A Delsarte–Yudin test of the axes through an eigenspace embedding of the block graph of a Steiner system S(2, 3, 13) as a ground state of 1/r⁴ on ℝP¹²

N = 26 undirected axes in ℝ¹³ act as classical particles. Two at an angle θ have the distance r = sin θ. The energy E sums 1/r⁴ over all 325 pairs, and E₀ is its minimum. The candidate is the axes through the vertices of the block graph of a Steiner system S(2, 3, 13), which is distance-regular with intersection array {15, 6; 1, 9}, projected on the eigenspace −3 of its adjacency matrix and normalized.

Bounds are rounded outwards (lower ones down, upper ones up).

A vertex has 15, 10 others at graph distances 1, 2. The eigenvalue equation for the inner products t_i at distance i reads 15t₁ = −3, 1 + 8t₁ + 6t₂ = −3t₁, so they are −1/5, 1/5. Their squares sum to 2 over all vertices, which confirms the dimension 26/2 = 13. For axes these inner products are squared.

With t = cos²θ, a pair has f(t) = 1/(1 − t)². The zonal polynomials of ℝP¹² are P₁ = (13t − 1)/12, P₂ = (85t² − 30t + 1)/56, P₃ = (2261t³ − 1615t² + 255t − 5)/896, … Decimals are calculated from unrounded values, and then rounded.
t | partners n | f | P₁ | P₂ | P₃
1/25 | 25 | 625/576 | −1/25 | −1/875 | 337/109375
So E/N = ½ Σ n f = 15625/1152. The candidate's structure factors S_k = 1 + Σ n P_k are S₁ = 0, S₂ = 34/35, S₃ = 4712/4375, so it's a 1-design. Any configuration's S_k are sums of squares, and for h = Σ c_k P_k,
2E/N = 26c₀ − h(1) + Σ n (f − h) + Σ_(k≥1) c_k S_k.
A bound needs h ≤ f and c₁, c₂, … ≥ 0.

Equality needs h to touch f at the candidate's value of t, tangentially. That takes degree 1, which the design's strength covers. At t = 1/25, f = 625/576 and f′ = 15625/6912, so the tangent is h = 4375/3744 + (15625/7488) P₁. The slack f − h = (625/6912)(t − 1/25)²(37 − 25t)/(1 − t)² is nonnegative on [0, 1).

Hence E₀/N ≥ (26c₀ − h(1))/2 = (26 × 4375/3744 − 625/192)/2. Both slack sums vanish exactly on the candidate, so it is a ground state, and 13.56336 ≤ E₀/N ≤ 13.56337. Newton's products have no negative coefficient on P₁, P₂, …, so the proof works for every f with nonnegative derivatives: the candidate is universally optimal in Cohn and Kumar's sense.